Two-sided bounds on the π ionization energies of 2-aminooxazole

2-Aminooxazole, C₃H₄N₂O, has the SMILES Nc1ncco1, whose order numbers its heavy atoms. It is held planar, with these (y, z) in Å: N1 (0.01, 1.96), C2 (0.09, 0.60), N3 (1.17, −0.13), C4 (0.66, −1.43), C5 (−0.69, −1.41), O6 (−1.08, −0.08), H on N1 (0.86, 2.50), H on N1 (−0.88, 2.42). The other hydrogens lie on the outer bisectors, with C–H = 1.09 Å. Ĥ is the Coulomb Hamiltonian of 8 π electrons (36 more are frozen) in 6 orbitals: π₁² π₂² π₃² π₄² of Hartree–Fock (RHF) in cc-pVDZ, and the 2 virtual π combinations closest to the STO-3G space. Its rounded integrals define a finite-basis problem, not the continuum one. Energies are in eV, with totals counted from E(RHF) = −299.695 Eh. The Fock levels are π₁ −17.95 (50% on O6), π₂ −13.39 (55% on N1), π₃ −11.71 (36% on N3), π₄ −8.21 (37% on C5), π₅ 7.33 (36% on C2) and π₆ 9.40 (33% on C4). Percentages are uncertified weights of orbitals on atoms and, below, of vectors in excitations i → a of the RHF determinant (only the largest are listed).

ψ is the lowest of 105 ¹A′ states (in Cs). Bound the vertical ionization energies I₁ ≤ I₂ ≤ …, counted within each symmetry, to ²A″ states of C₃H₄N₂O⁺ in the same orbitals, with trial spaces of up to n + 1 holes and n particles (1h, 2h1p, …) and sharp floors under higher levels. Bounds are rounded outwards. Widths are taken from the printed bounds; other table entries, intermediate steps and diagnostics use unrounded values.

As exceptions, the intervals for I + ε and comparisons between bounds come from the printed numbers. In the tables, the Ritz value θ₁ is an upper bound, and so is rounded up.

A converged Temple bound fixes ψ's energy at −1.2680. Counted from there, Ritz values θ_j are upper bounds on I_j. Let W be the Gram matrix of their residuals, with W₁₁ = σ₁². Let β_m be level m + 1, rounded down after an untimed diagonalization and proved by a Cholesky factorization, so that I_(m+1) ≥ β_m. If θ_m < β_m, the eigenvalues of the m×m matrix θ_j δ_jk − W_jk/√((β_m − θ_j)(β_m − θ_k)) are lower bounds on I₁ to I_m (Lehmann; Temple for m = 1).

²A″ has 210 states, beginning with 91% π₄ hole, 86% π₃ hole, 79% π₂ hole and 53% π₄² → π₅, and β₁ = 11.00, β₂ = 12.20 and β₃ = 14.81. The bare π₄ hole has θ = 8.208 + 1.268, and 32% of its variance is from 2h1p terms; its largest part is 12% π₃ π₄² → π₅ π₆. At 3h2p, θ₁ = 8.196, θ₂ = 11.080, W₁₁ = 1.759, W₂₂ = 2.573 and |W₁₂| = 0.6438. Temple gives I₁ ≥ 8.196 − 1.759/(11.00 − 8.196) ≈ 7.56. For m = 2 the diagonal is 8.196 − 1.759/4.004 = 7.76 and 11.080 − 2.573/1.120 = 8.78, and the coupling 0.6438/√(4.004×1.120) = 0.304, so I₁ ≥ 7.67 and I₂ ≥ 8.86.
space | size | ms | θ₁ | σ₁ | I₁ ≥ (m = 1) | I₁ ≥ (m = 2) | I₁ ≥ (m = 3) | I₂ without β₁ | I₃ without β₂
1h | 4 | 0.5 | 9.48 | 5.17 | −8.07 | – | −263 | [−6.88, 12.98] | [4.88, 14.66]
2h1p | 36 | 0.4 | 8.92 | 4.49 | −0.79 | −96.27 | −7.08 | [3.54, 11.99] | [5.81, 13.45]
3h2p | 120 | 0.9 | 8.20 | 1.33 | 7.56 | 7.67 | 7.92 | [10.35, 11.09] | [10.71, 12.33]
4h3p | 190 | 2 | 8.159 | 0.658 | 8.006 | 8.045 | 8.091 | [10.84, 11.03] | [11.75, 12.24]
At 3h2p, m = 3 is 2.3 times as tight as Temple.

The best bounds, including those from β, compare with Koopmans' theorem (ε is the Fock level, as rounded) as follows, for the distinct tabulated levels enclosed to within 2 eV:
state | largest part | I | width/I | Koopmans' −ε | I + ε
1 ²A″ | 91% π₄ hole | [8.091, 8.159] | 0.84% | 8.21 | [−0.119, −0.051]
2 ²A″ | 86% π₃ hole | [11.00, 11.03] | 0.27% | 11.71 | [−0.71, −0.68]
3 ²A″ | 79% π₂ hole | [12.20, 12.24] | 0.33% | 13.39 | [−1.19, −1.15]